Casimir bounds for V₁₀ as a polyhedron of 12 triangles and 2 quadrilaterals

Sites 1, 2, 4, 5, 8, 10 are V³⁺ (s = 1); sites 3, 6, 7, 9 are V⁴⁺ (s = 1/2). H = Σ J Sᵢ·Sⱼ over 22 bonds (model values, cm⁻¹):
J = 120 on 3–6, 3–7, 6–7, 6–9, 7–9
J = 60 on 1–3, 2–3, 3–4, 3–5, 4–7, 4–9, 5–6, 5–9, 8–9, 9–10
J = 30 on 1–2, 4–5, 8–10
J = 20 on 1–7, 2–6, 6–10, 7–8
Bound E₀, the lowest of its 11,664 energies, by splitting H into solvable pieces.

Bounds are rounded outwards (lower ones down, upper ones up). Gaps, the slack and its shares come from the printed numbers.

If H is a sum of pieces, E₀ is at least the sum of their lowest eigenvalues. S(A) sums the spins on the sites A, so S(A)² = Σ s(s+1) + 2Σ Sᵢ·Sⱼ. Two such spins of sizes a and b, coupled to c (written a ⊗ b → c), have S(A)·S(B) = [c(c+1) − a(a+1) − b(b+1)]/2. Images are under the 4 symmetries generated by (1 2)(4 5)(6 7)(8 10) and (1 8)(2 10)(3 9).

Minimizing each bond, E₀ ≥ −3×30×1×(1 + 1) − 10×60×(1/2)×(1 + 1) − 4×20×(1/2)×(1 + 1) − 5×120×(1/2)×(1/2 + 1) = −1310. That would need S₃·S(1,2,4,5,6,7) = −4×1 − 2×0.75 = −5.5, below its minimum −3.

A star is a site with some of its neighbours. A linear program shares the couplings among stars:
  15 S₃·S(1,2,4,6,7) ≥ −15×(1/2)×(4 + 1) = −37.5; likewise S₃·S(1,2,5,6,7), S₉·S(4,6,7,8,10) and S₉·S(5,6,7,8,10)
  15 S₃·S(1,4,5,6,7) ≥ −15×(1/2)×(4 + 1) = −37.5; likewise S₃·S(2,4,5,6,7), S₉·S(4…8) and S₉·S(4,5,6,7,10)
  5 S₆·S(2,3,5,7,9) ≥ −5×(1/2)×(7/2 + 1) = −11.25; likewise S₆·S(3,5,7,9,10), S₇·S(1,3,4,6,9) and S₇·S(3,4,6,8,9)
  50 S₆·S(3,5,7,9) ≥ −50×(1/2)×(5/2 + 1) = −87.5; likewise S₇·S(3,4,6,9)
  15 S₁·S(2,3,7) ≥ −15×1×(2 + 1) = −45; likewise S₂·S(1,3,6), S₈·S(7,9,10) and S₁₀·S(6,8,9)
  15 S₄·S(3,5,9) ≥ −15×1×(2 + 1) = −45; likewise S₅·S(3,4,9)
Pairs in several pieces get their full J: 2×15 = 30 on 1–2, 4–5; 4×15 = 60 on 1–3, 3–4; 15 + 5 = 20 on 1–7; 50 + 4×15 + 2×5 = 120 on 3–6; 50 + 2×5 = 60 on 4–7; 2×50 + 4×5 = 120 on 6–7 (and pairs equivalent by symmetry). So E₀ ≥ −4×37.5 − 4×37.5 − 4×11.25 − 2×87.5 − 4×45 − 2×45 = −790. No weights do better: ⟨Sᵢ·Sⱼ⟩ = −2 on 1–2, 4–5, 8–10; −0.5 on 1–3, 1–7, 2–3, 2–6, 3–4, 3–5, 3–6, 3–7, 4–7, 4–9, 5–6, 5–9, 6–9, 6–10, 7–8, 7–9, 8–9, 9–10; −0.25 on 6–7 obeys all such inequalities at this energy. But it makes S(1,2,3)² = 4.75 + 2×(−2 − 2×0.5) = −1.25, below its minimum 0.75.

Adding triangles:
  20 S₃·S(1,2,4,5,6,7) ≥ −20×(1/2)×(5 + 1) = −60; likewise S₉·S(4…8,10)
  5 S₃·S(1,2,4,6,7) ≥ −5×(1/2)×(4 + 1) = −12.5; likewise S₃·S(1,2,5,6,7), S₉·S(4,6,7,8,10) and S₉·S(5,6,7,8,10)
  10 S₆·S(2,3,5,10) ≥ −10×(1/2)×(7/2 + 1) = −22.5; likewise S₆·S(2,5,9,10), S₇·S(1,3,4,8) and S₇·S(1,4,8,9)
  15 S(1,2,3)² ≥ 15×(1/2)×(3/2) = 11.25; likewise S(8,9,10)²
  7.5 S(3,4,5)² ≥ 7.5×(1/2)×(3/2) = 5.625; likewise S(4,5,9)²
  10 S(3,4,7)² ≥ 0; likewise S(3,5,6)², S(4,7,9)² and S(5,6,9)²
  30 S(3,6,7)² ≥ 30×(1/2)×(3/2) = 22.5; likewise S(6,7,9)²
Pairs in several pieces get their full J: 30 + 20 + 2×5 = 60 on 1–3; 2×10 = 20 on 1–7; 2×20 + 15 + 5 = 60 on 3–4; 60 + 2×20 + 10 + 2×5 = 120 on 3–6; 2×15 = 30 on 4–5; 2×20 + 2×10 = 60 on 4–7; 2×60 = 120 on 6–7 (and pairs equivalent by symmetry). Subtract the squares' s(s+1) terms, 305×0.75 + 130×2 = 488.75. So E₀ ≥ −2×60 − 4×12.5 − 4×22.5 + 2×11.25 + 2×5.625 + 2×22.5 − 488.75 = −670. Bicliques such as S(3,9)·S(4,5,6,7) gain nothing.

S(A)², S(B)² and S(A)·S(B) commute, so mixed pieces are solvable too, bonded or not:
  −2 S(1,2,3)·S(4…10) + 1.25 S(1,2,3)² + 0.5 S(4…10)² is least at 5/2 ⊗ 9/2 → 7: −2×11.25 + 1.25×8.75 + 0.5×24.75 = 0.8125 [2 images]
  6 S(3,6,7)·S(1,2,4,5,8,9,10) + 13 S(3,6,7)² + 0.5 S(1,2,4,5,8,9,10)² is least at 1/2 ⊗ 5/2 → 2: 6×(−1.75) + 13×0.75 + 0.5×8.75 = 3.625 [2 images]
  7.5 S(3,9)·S(1,2,4…8,10) − 4 S(3,9)² + S(1,2,4…8,10)² is least at 1 ⊗ 3 → 2: 7.5×(−4) − 4×2 + 12 = −26
  −10.5 S(1,2)·S(4,5,6,7,9) + 7.5 S(1,2)² + 2.25 S(4,5,6,7,9)² is least at 0 ⊗ 1/2 → 1/2: −10.5×0 + 7.5×0 + 2.25×0.75 = 1.6875 [2 images]
  32 S₃·S(1,2,4,5,6,7) + 3.75 S(1,2,4,5,6,7)² is least at 1/2 ⊗ 2 → 3/2: 32×(−1.5) + 3.75×6 = −25.5 [2 images]
  10 S(3,6)·S(2,5,7) + 17.5 S(3,6)² is least at 1 ⊗ 5/2 → 3/2: 10×(−3.5) + 17.5×2 = 0 [4 images]
  −10 S₁·S₆ ≥ −10×1×(1/2) = −5; likewise S₂·S₇, S₆·S₈ and S₇·S₁₀
  −40 S₄·S₆ ≥ −40×1×(1/2) = −20; likewise S₅·S₇
Pairs in several pieces get their full J: 15 + 7.5 + 2.5 + 2 + 3×1 = 30 on 1–2; 32 + 10 + 7.5 + 6 + 2.5 + 2×1 = 60 on 1–3; 7.5 + 2 + 3×1 − 2 − 10.5 = 0 on 1–4, 1–5; 7.5 + 2×6 + 2 + 1 − 2 − 10 − 10.5 = 0 on 1–6; 10 + 7.5 + 2×6 + 2 + 1 − 2 − 10.5 = 20 on 1–7; 2 + 2×1 − 2×2 = 0 on 1–8, 1–10; 7.5 + 6 + 1 − 2×2 − 10.5 = 0 on 1–9; 32 + 10 + 7.5 + 6 + 4.5 + 2×1 − 2 = 60 on 3–4; 35 + 32 + 26 + 10 + 7.5 + 6 + 4.5 + 1 − 2 = 120 on 3–6; 2×6 − 2×2 − 8 = 0 on 3–9; 2×7.5 + 2×4.5 + 2 + 4×1 = 30 on 4–5; 2×7.5 + 2×6 + 2×4.5 + 2 + 2×1 − 40 = 0 on 4–6; 2×10 + 2×7.5 + 2×6 + 2×4.5 + 2 + 2×1 = 60 on 4–7; 2×26 + 4×10 + 2×7.5 + 2×4.5 + 2 + 2×1 = 120 on 6–7 (and pairs equivalent by symmetry). Subtract the squares' s(s+1) terms, 90×2 + 247×0.75 = 365.25. So E₀ ≥ 2×0.8125 + 2×3.625 − 26 + 2×1.6875 − 2×25.5 − 4×5 − 2×20 − 365.25 = −490.

Any state's mean energy bounds E₀ from above. A collinear state with 2, 5, 7, 10 down frustrates 1–3, 3–4, 3–6, 4–9, 6–9, 8–9 and gives −12×30 − 4×10 + 6×30 = −220. In a coupled state Sᵢ acts as gᵢS(A) (projection theorem), with g = 1 at first. Joining A to B adds the energy K times the product S(A)·S(B), where K = Σ J gᵢgⱼ over the bonds between them:
  Align S(3,9) to 1: g = 1/2.
  Align S(4,6) to 3/2: g = 1/3 for s = 1/2 and 2/3 for s = 1.
  Align S(5,7) to 3/2: g = 1/3 for s = 1/2 and 2/3 for s = 1.
  S₈ with S₁₀, 1 ⊗ 1 → 0: product (0 − 2 − 2)/2 = −2, K = 30, energy −60.
  S₁ with S₂, 1 ⊗ 1 → 0: product (0 − 2 − 2)/2 = −2, K = 30, energy −60.
  S(4,6) with S(5,7), 3/2 ⊗ 3/2 → 1: product (2 − 3.75 − 3.75)/2 = −2.75, K = 30×(2/3)×(2/3) + 2×60×(1/3)×(2/3) + 120×(1/3)×(1/3) = 160/3, energy −440/3; g scales by 1/2 and 1/2.
  S(3,9) with S(4,5,6,7), 1 ⊗ 1 → 0: product (0 − 2 − 2)/2 = −2, K = 4×60×(1/3)×(1/2) + 4×120×(1/6)×(1/2) = 80, energy −160.
So E₀ ≤ −2×60 − 440/3 − 160 = −1280/3, with S = 0.

method | certified E₀ | relative gap to −440.08
22 bonds | ≥ −1310.00 | 198%
+ 266 stars | ≥ −790.00 | 80%
+ 14 triangles | ≥ −670.00 | 52%
+ 52 bicliques | ≥ −670.00 | 52%
19 pieces as above | ≥ −490.00 | 11%
best mixed pieces found (0.3 s) | ≥ −476.32 | 8.2%
SDP, ⟨O†O⟩ ≥ 0 for O linear in the spins (16 moments, <0.1 s) | ≥ −737.23 | 68%
SDP, O quadratic (257 moments, 0.2 s) | ≥ −450.60 | 2.4%
collinear | ≤ −220.00 | 50%
coupled | ≤ −426.66 | 3.0%
diagonalization (blocks ≤ 530, 0.2 s) | −440.09 to −440.08 | 0

Uncertified ⟨Sᵢ·Sⱼ⟩, averaged over images, in the ground state (coupled state in brackets): −1.948 (−2.000) on 1–2, −0.007 (0.000) on 1–3, −0.220 (0.000) on 1–7, −0.236 (−0.333) on 3–4, −0.250 (−0.167) on 3–6, −1.462 (−1.222) on 4–5, −0.506 (−0.611) on 4–7, −0.188 (−0.306) on 6–7. The last split's slack, −440.08 + 490 = 49.92, divides among its pieces by how far their means in that state (from unrounded correlations) exceed their minima:
piece | mean | minimum | share with images
10 S(3,6)·S(2,5,7) + 17.5 S(3,6)² | 3.4 | 0 | 27%
−10 S₁·S₆ | −2.05 | −5 | 24%
6 S(3,6,7)·S(1,2,4,5,8,9,10) + 13 S(3,6,7)² + 0.5 S(1,2,4,5,8,9,10)² | 6.6 | 3.625 | 12%
7.5 S(3,9)·S(1,2,4…8,10) − 4 S(3,9)² + S(1,2,4…8,10)² | −21.0 | −26 | 10%
−2 S(1,2,3)·S(4…10) + 1.25 S(1,2,3)² + 0.5 S(4…10)² | 3.1 | 0.8125 | 9%
−10.5 S(1,2)·S(4,5,6,7,9) + 7.5 S(1,2)² + 2.25 S(4,5,6,7,9)² | 3.5 | 1.6875 | 7%
32 S₃·S(1,2,4,5,6,7) + 3.75 S(1,2,4,5,6,7)² | −23.9 | −25.5 | 6%
−40 S₄·S₆ | −19.0 | −20 | 4%
Rounding makes the shares total 99%.

Diagonalization finds S = 0 for the ground state. It puts other total spins, led by 1, above −434.53, so at least 5.55 cm⁻¹ higher.